Two qubits with Heisenberg exchange, and one mode with transverse coupling

With Pauli matrices X, Y, Z and an untruncated oscillator a, in units of a's quantum,
H = −0.5(X₁X₂ + Y₁Y₂ + Z₁Z₂) + a†a + (X₁ − X₂)(a + a†).
Bound the ground energy E from below, by sums of squares and by constraints on the ground state's moments.

Bounds are rounded outwards (lower ones down, upper ones up). Gaps and percentages come from the printed numbers, unless stated otherwise.

H is real and commutes with X₁X₂, Y₁Y₂(−1)^(a†a) and the relabelling (2 → 1, 1 → 2, a → −a). A Ritz state with up to 20 quanta gives E ≤ −3.56746, which is S ≈ 3.07 below the uncoupled level at −0.500. Dropping the square A†A with A = X₁ − X₂ + a leaves −2 + 1.5X₁X₂ − 0.5(Y₁Y₂ + Z₁Z₂), so E ≥ −4.5000, a gap of 0.30 S.

Any other squares A†A may be dropped too, if what remains acts on the qubits alone. Letting A combine a, a† and qubit operators of the same symmetry gives −3.7611, closing 79% of that gap. Further terms in A, the best pair first, with the runners-up in brackets:
Y₁Y₂a and Y₁Y₂a†: −3.6246, 94% closed (in their place, the pair with Z₁Z₂a would reach about −3.6246 and that with X₁X₂a −3.7611).

Rounded, such a certificate is H = R + Σ Qᵢⱼvᵢ†vⱼ, with Q positive semidefinite and given by its lower triangle:
v = (X₁ − X₂, i(Y₁Z₂ − Z₁Y₂), a, a†, Y₁Y₂a, Y₁Y₂a†),
Q = [0.511; 0.131, 0.511; 0.467, 0.033, 0.474; 0.033, 0.033, 0, 0.026; 0.033, 0.467, −0.026, 0, 0.474; 0.033, 0.033, 0, 0.026, 0, 0.026].
Expanding reproduces H's terms with oscillators, here up to adjoints and relabelling:
X₁a: 0.467 + 0.033 + 0.467 + 0.033 = 1
a†a: 0.474 + 0.026 + 0.474 + 0.026 = 1
iY₁Z₂a: −0.033 + 0.033 − 0.033 + 0.033 = 0
Y₁Y₂a†a: −2·0.026 + 2·0.026 = 0
What remains is R = −2.096 + 1.544X₁X₂ − 0.028Y₁Y₂ + 0.024Z₁Z₂, whose lowest eigenvalue gives E ≥ −3.644. This short version closes 92% of the first gap.

Allowing every A that is linear in the oscillator is the same as minimizing ⟨H⟩ over moments of degree 2 with all ⟨A†A⟩ ≥ 0, and gives −3.6246. An eigenstate also has ⟨[H, O]⟩ = 0, which that optimum violates. For example, with shares from unrounded bounds:
[H, X₁a] = −1 + X₁X₂ − X₁a − i(Y₁Z₂a − Z₁Y₂a) has the mean 0.19. Imposed alone, it closes 61% of what is left.
[H, iY₁Z₂a] = −Y₁Y₂ − Z₁Z₂ − X₁a + X₂a − iY₁Z₂a − 2(Y₁Y₂a² + Y₁Y₂a†a + Z₁Z₂a² + Z₁Z₂a†a) has the mean −0.19. Imposed alone, it closes under 1% of what is left.
A ground state has ⟨O†[H, O]⟩ ≥ 0 as well, since O cannot lower its energy. One case limits the fourth moment:
O = a²: ⟨2(X₁a†²a − X₂a†²a) + 2a†²a²⟩ ≤ 0.

In the table O runs over the products whose commutator fits the degree, and ⟨Oᵢ†[H, Oⱼ]⟩ is a positive matrix.
constraints | moments | lower bound | gap/S | time
degree 2: squares | 13 | −3.6246 | 0.019 | 9 ms
and [H, O] | 13 | −3.5746 | 0.0023 | 10 ms
and O†[H, O] | 13 | −3.5746 | 0.0023 | 20 ms
degree 4: squares alone | 29 | −3.6245 | 0.019 | 20 ms
and O†[H, O] for O = a² | 29 | −3.5772 | 0.0032 | 10 ms
and [H, O] | 29 | −3.5695 | 6.6e-4 | 20 ms
and O†[H, O] | 29 | −3.56769 | 7.5e-5 | 30 ms
Squares of degree 4 alone gain nothing beyond numerical accuracy, as their quartic terms cannot cancel. The solver's residuals are bounded with the ground state's ‖aᵏψ‖ ≤ 2ᵏ, which follows from taking those powers for O. Maximizing ⟨H⟩ under the last row's constraints gives E ≤ −3.5613 with no trial state.

With ⟨H⟩ held below the Ritz bound, the sixth row encloses these moments of the equal mixture of ground states:
moment | first row's optimum (uncertified) | proved
⟨X₁X₂⟩ | −1.000 | [−1.000, −0.998]
⟨Y₁Y₂⟩ | 0.187 | [0.134, 0.144]
⟨Z₁Z₂⟩ | 0.187 | [0.134, 0.144]
⟨X₁a⟩ | −1.938 | [−1.97, −1.93]
⟨a²⟩ | 3.877 | [3.87, 3.93]
⟨a†a⟩ | 3.815 | [3.83, 3.92]